A moment hierarchy for spins 5/2 on a polyhedron of 16 triangles and 9 quadrilaterals

All 19 sites have spin s = 5/2. H = Σ J Sᵢ·Sⱼ over 42 bonds:
J = 1 on the path 1–2–…–19, 1–8, 1–13, 2–4, 2–6, 2–7, 3–13, 3–14, 4–19, 5–18, 5–19, 6–18, 7–9, 8–11, 8–12, 9–18, 10–17, 10–18, 11–17, 12–16, 13–16, 14–19, 15–17, 15–19, 17–19
It has 6.1×10¹⁴ states and 6 site symmetries. Enclose its ground-state energy E₀.

Bounds, including those in the coupled state's steps, are rounded outwards (lower ones down, upper ones up). Gaps and percentages come from the printed bounds.

Luttinger–Tisza. As a matrix, J + diag(μ) ⪰ 0 for μ = 2.97 on {1}, 3.02 on {2,8,13}, 2.01 on {3,7,12}, 2.18 on {4,6,9,11,14,16}, 1.74 on {5,10,15} and 2.77 on {17,18,19}. Then H + ½Σ μSᵢ² is a sum of squares, and E₀ ≥ −½Σ μ s(s+1) = −½(2.97×8.75 + 3×3.02×8.75 + 3×2.01×8.75 + 6×2.18×8.75 + 3×1.74×8.75 + 3×2.77×8.75) ≥ −195.44. With s² instead, unentangled states have ⟨H⟩ ≥ −139.60.

Or split H into solvable pieces and their symmetry images, and add up the minima. S(A) sums the spins on the sites A:
  S₁·S(2,8,13) ≥ −(5/2)×(15/2 + 1) = −21.25
  0.5 S(2,3,4)² ≥ 0.5×(1/2)×(3/2) = 0.375; likewise S(2,6,7)², S(3,13,14)², S(7,8,9)², S(8,11,12)² and S(12,13,16)²
  0.5 S(4,5,19)² ≥ 0.5×(1/2)×(3/2) = 0.375; likewise S(5,6,18)², S(9,10,18)², S(10,11,17)², S(14,15,19)² and S(15,16,17)²
  0.5 S(17,18,19)² ≥ 0.5×(1/2)×(3/2) = 0.375
Subtract the squares' s(s+1) terms, 19.5×8.75 = 170.625. So E₀ ≥ −21.25 + 6×0.375 + 6×0.375 + 0.375 − 170.625 = −187. Luttinger–Tisza's optimum would make S₁·S(2,8,13) ≈ −25.9, below its minimum.

From above, couple spins of sizes a and b to c (a ⊗ b → c), step by step. In a coupled state Sᵢ acts as gᵢS(A) (projection theorem), with g = 1 at first. Joining A to B adds the energy K times the product S(A)·S(B), where K = Σ J gᵢgⱼ over the bonds between them:
  Align S(2,5,8,13,15) to 25/2: g = 1/5.
  Align S(4,14) to 5: g = 1/2.
  Align S(6,9,12,17) to 10: g = 1/4.
  Align S(7,11,16,18) to 10: g = 1/4.
  S₁ with S(2,5,8,13,15), 5/2 ⊗ 25/2 → 10: product (110 − 8.75 − 168.75)/2 = −33.75, K = 3×1×(1/5) = 0.6, energy −20.25; g scales by (8.75 − 33.75)/110 = −5/22 and 27/22.
  S(1,2,5,8,13,15) with S₁₀, 10 ⊗ 5/2 → 25/2: product (168.75 − 110 − 8.75)/2 = 25, K = 0, energy 0; g scales by (110 + 25)/168.75 = 4/5 and 1/5.
  S(4,14) with S₁₉, 5 ⊗ 5/2 → 5/2: product (8.75 − 30 − 8.75)/2 = −15, K = 2×1×(1/2) = 1, energy −15; g scales by (30 − 15)/8.75 = 12/7 and −5/7.
  S(6,9,12,17) with S(7,11,16,18), 10 ⊗ 10 → 9: product (90 − 110 − 110)/2 = −65, K = 9×1×(1/4)×(1/4) = 0.5625, energy −36.5625; g scales by 1/2 and 1/2.
  S₃ with S(4,14,19), 5/2 ⊗ 5/2 → 3: product (12 − 8.75 − 8.75)/2 = −2.75, K = 2×1×(6/7) = 12/7, energy −33/7; g scales by 1/2 and 1/2.
  S(1,2,5,8,10,13,15) with S(3,4,14,19), 25/2 ⊗ 3 → 19/2: product (99.75 − 168.75 − 12)/2 = −40.5, K = 2×1×(54/275)×(1/2) + 4×1×(54/275)×(3/7) + 2×1×(−5/14)×(54/275) = 108/275, energy −4374/275; g scales by (168.75 − 40.5)/99.75 = 9/7 and −2/7.
  S(1…5,8,10,13,14,15,19) with S(6,7,9,11,12,16,17,18), 19/2 ⊗ 9 → 1/2: product (0.75 − 99.75 − 90)/2 = −94.5, K = 12×1×(1/8)×(486/1925) + 4×1×(1/8)×(9/35) + 2×1×(5/49)×(1/8) > 0.532782, energy < −50.3478.
So E₀ ≤ −20.25 − 15 − 36.5625 − 33/7 − 4374/275 − 50.3478 < −142.78, with S = 1/2.

Matrix-product states of spin 1/2 keeping 10, 30, 100 and 300 multiplets (110 s) certify E₀ ≤ −144.16, −152.09, −155.66 and −156.96. From below, minimize ⟨H⟩ over moments that obey ⟨O†O⟩ ≥ 0 for O in a growing span of operators, and two commutator conditions that any ground state meets. Quadratics are Sᵢ·Sⱼ, Sᵢ×Sⱼ and the symmetric traceless tensors SᵢᵃSⱼᵇ (also with i = j). Gaps are relative to the best trial energy, −156.96:
  the identity and the 19 spins, which is Luttinger–Tisza with the best μ (37 moments, <0.1 s): E₀ ≥ −194.86, gap 24%
  + quadratics on the 42 bonds (582 moments, 0.3 s): E₀ ≥ −166.09, gap 5.8%
  + ⟨[H, Sᵢ·Sⱼ×Sₖ]⟩ = 0 on connected sites, where it needs no new moments (582 moments, 0.4 s): no gain at this precision
  + ⟨[O†, [H, O]]⟩ ≥ 0 on bonds (596 moments, 0.6 s): E₀ ≥ −166.08, gap 5.8%
So −8.742 ≤ E₀/19 ≤ −8.261. Entanglement gains at least −139.6 + 156.96 = 17.36, and the enclosure's width, 9.12, is 53% of that.

The quadratics gain 28.77 in reaching −166.09. That bound falls to −170.77 (16% of the gain lost) without Sᵢ·Sⱼ, falls to −194.69 (99% of the gain lost) without Sᵢ×Sⱼ and barely changes without the tensors.

Uncertified mean ⟨Sᵢ·Sⱼ⟩ in the last relaxation (trial state in brackets), for 48 of the 171 pairs:
  distance 1: −6.74 (−6.68) on 3 pairs like 1–2, −3.95 (−3.01) on 6 pairs like 2–3, −3.26 (−3.72) on 6 pairs like 2–4, −4.06 (−3.94) on 6 pairs like 3–4, −4.92 (−4.10) on 6 pairs like 4–5, −4.26 (−4.62) on 6 pairs like 4–19, −2.11 (−1.86) on 6 pairs like 5–18
  distance 2: 3.29 (2.23) on 3 pairs like 1–3
  distance 3: −3.10 (−5.17) on 3 pairs like 1–5
  distance 4: 2.35 (−0.21) on 3 pairs like 3–10
The pieces' gap of 19% arises as the trial state's unrounded correlations give S₁·S(2,8,13) ≈ −20.1 against −21.25, 0.5 S(2,3,4)² ≈ 2.5 against 0.375, 0.5 S(4,5,19)² ≈ 2.5 against 0.375 and 0.5 S(17,18,19)² ≈ 3.7 against 0.375.

With ⟨H⟩ at most the trial energy, quadratics and commutators certify that in any ground state ⟨Sᵢ·Sⱼ⟩, averaged over the 6 pairs like 5–18, is in [−4.83, 2.51], which leaves its sign open. Likewise S(S+1) ≤ 122.4, so the total spin is at most 21/2.